Sturmian bounds for H₆⁵⁺ as a piece of the body-centred cubic lattice

Nuclei 1–6, each of charge 1, are fixed at (0,0,0), (0,2,0), (1,1,1), (2,0,0), (2,2,0) and (3,3,1), in units of 1.2/√3. An electron in ℝ³, at distances r₁, …, r₆ from them, has H = −½Δ − 1/r₁ − … − 1/r₆ in atomic units. We enclose its ground energy E.

Bounds are rounded outwards (lower ones down, upper ones up), and the ratios Mv/v up for E's lower bound and down for its upper one. Gaps and percentages of −E come from the printed bounds.

The point group Cs makes the sites within {2,4} equivalent. The table gives the distances Rᵢⱼ, the potential of the other charges Zⱼ, and ⟨H⟩ (rounded up) in each nucleus's own 1s orbital. Distances, overlaps and matrices are shown rounded, but used unrounded.
site | to 1 | to 2 | to 3 | to 4 | to 5 | to 6 | Σ Zⱼ/Rᵢⱼ | 1s energy
1 | 0 | 1.39 | 1.2 | 1.39 | 1.96 | 3.02 | 3.12 | −3.20
2 | 1.39 | 0 | 1.2 | 1.96 | 1.39 | 2.30 | 3.22 | −3.29
3 | 1.2 | 1.2 | 0 | 1.2 | 1.2 | 1.96 | 3.84 | −3.64
5 | 1.96 | 1.39 | 1.2 | 1.39 | 0 | 1.2 | 3.62 | −3.54
6 | 3.02 | 2.30 | 1.96 | 2.30 | 1.2 | 0 | 2.55 | −2.81
Site 3 gives E ≤ −3.64, and merging all 6 units of charge gives E ≥ −18.

In the inner product of −½Δ + k²/2, k/rᵢ = Σₙ Pᵢₙ/n, where Pᵢₙ projects on the n² Sturmians of shell n about site i (hydrogen orbitals, all with exponent k). So H ≥ −k²/2 exactly when K = Σ ZᵢPᵢₙ/n is at most k (Birman–Schwinger). Past shell N, replacing 1/n by 1/(N+1) raises K and gives a lower bound on E, while replacing it by 0 gives an upper bound. As Σₙ Pᵢₙ = 1, either leaves a finite matrix.

For N = 1, K ≤ 3 + ½Σ ZᵢPᵢ₁, and that sum's nonzero eigenvalues are those of Mᵢⱼ = S(Rᵢⱼ)Zⱼ, with the overlap S(R) = (1+kR)e^(−kR). For a positive v, the top one lies between the least and greatest (Mv)ᵢ/vᵢ (Collatz–Wielandt). At k = 3.65, S(1.2) = 0.067, S(1.39) = 0.039, S(1.96) = 0.0064, S(2.30) = 0.0021 and the rest are under 0.0005. Here are M, with its columns summed over equivalent sites, and a v:
M | 1 | 2,4 | 3 | 5 | 6 | v | Mv/v
1 | 1 | 0.077 | 0.067 | 0.006 | <0.001 | 1 | 1.152
2 | 0.039 | 1.006 | 0.067 | 0.039 | 0.002 | 1 | 1.153
3 | 0.067 | 0.135 | 1 | 0.067 | 0.006 | 1 | 1.276
5 | 0.006 | 0.077 | 0.067 | 1 | 0.067 | 1 | 1.219
6 | <0.001 | 0.004 | 0.006 | 0.067 | 1 | 1 | 1.079
So K ≤ 3 + 1.276/2 ≤ 3.65, and E ≥ −6.66125.
For the upper bound, K ≥ Σ ZᵢPᵢ₁. At k = 2, S(1.2) = 0.308, S(1.39) = 0.236, S(1.96) = 0.098, S(2.30) = 0.056 and S(3.02) = 0.017. Here are M, with its columns summed over equivalent sites, and a v:
M | 1 | 2,4 | 3 | 5 | 6 | v | Mv/v
1 | 1 | 0.472 | 0.308 | 0.098 | 0.017 | 14 | 2.053
2 | 0.236 | 1.098 | 0.308 | 0.236 | 0.056 | 15 | 2.010
3 | 0.308 | 0.617 | 1 | 0.308 | 0.098 | 19 | 2.036
5 | 0.098 | 0.472 | 0.308 | 1 | 0.308 | 17 | 2.004
6 | 0.017 | 0.113 | 0.098 | 0.308 | 1 | 9 | 2.003
So K reaches 2.003 ≥ 2, and E ≤ −2.

More shells, with k tuned, give these bounds in interval arithmetic. Only functions invariant under Cs are needed, as the ground state is positive.
N | functions | tail 6/(N+1) | lower | upper | gap/(−E) | time
1 | 5 | 3 | −6.48 | −2.02 | 102% | 50 ms
2 | 21 | 2 | −4.72 | −3.24 | 34% | 40 ms
3 | 54 | 3/2 | −4.47 | −3.99 | 11% | 40 ms
4 | 110 | 6/5 | −4.42 | −4.27 | 3.4% | 70 ms
6 | 315 | 6/7 | −4.394 | −4.369 | 0.57% | 0.1 s
8 | 684 | 2/3 | −4.390 | −4.378 | 0.27% | 0.6 s
11 | 1650 | 1/2 | −4.3871 | −4.3826 | 0.10% | 3.9 s
From N = 6 to 11 the gap falls like N^−2.8. The upper bound passes site 3's −3.64 by N = 3. An uncertified Ritz calculation in 294 Gaussians gives −4.3855.

A cut only misprices the weight beyond it. Here, uncertified, are the N = 11 trial state's weights ⟨Pᵢₙ⟩ in percent, the Gaussians' ⟨1/rᵢ⟩ = −∂E/∂Zᵢ, and the same derivative of the N = 2 lower bound.
site | n=1 | 2 | 3 | 4 | 5 | 6 | n>6 | ⟨1/rᵢ⟩ | at N=2
1 | 12.7 | 31.9 | 36.6 | 14.3 | 2.3 | 0.7 | 1.5 | 0.847 | 1.08
2 | 16.1 | 36.2 | 35.4 | 9.7 | 1.0 | 0.5 | 1.1 | 0.916 | 1.10
3 | 40.7 | 43.5 | 13.4 | 0.8 | 0.7 | 0.3 | 0.6 | 1.27 | 1.47
5 | 25.8 | 38.7 | 27.4 | 6.1 | 0.8 | 0.3 | 0.9 | 1.05 | 1.19
6 | 2.2 | 10.7 | 27.8 | 33.6 | 17.7 | 4.4 | 3.6 | 0.561 | 0.800
So ⟨−½Δ⟩ ≈ −4.385 + 0.847 + 2×0.916 + 1.27 + 1.05 + 0.561 ≈ 1.2. Cutting only some sites from 8 shells to 2 drops the lower bound from −4.390 to −4.532 for {6} (3.2% of −E), −4.447 for {2,4} (1.3%), −4.433 for {1} (0.98%), −4.409 for {5} (0.43%) and −4.398 for {3} (0.18%).

Changing the charge of {5}, at N = 8:
charge | E
0.25 | [−3.6955, −3.6855]
0.5 | [−3.9093, −3.8995]
0.75 | [−4.1387, −4.1289]
1 | [−4.390, −4.378]
1.25 | [−4.669, −4.656]
1.5 | [−4.989, −4.970]
E is concave in it, with slope −⟨1/r₅⟩. So the chords from 1 to 0.75 and 1.25 prove 0.95 ≤ ⟨1/r₅⟩ ≤ 1.17.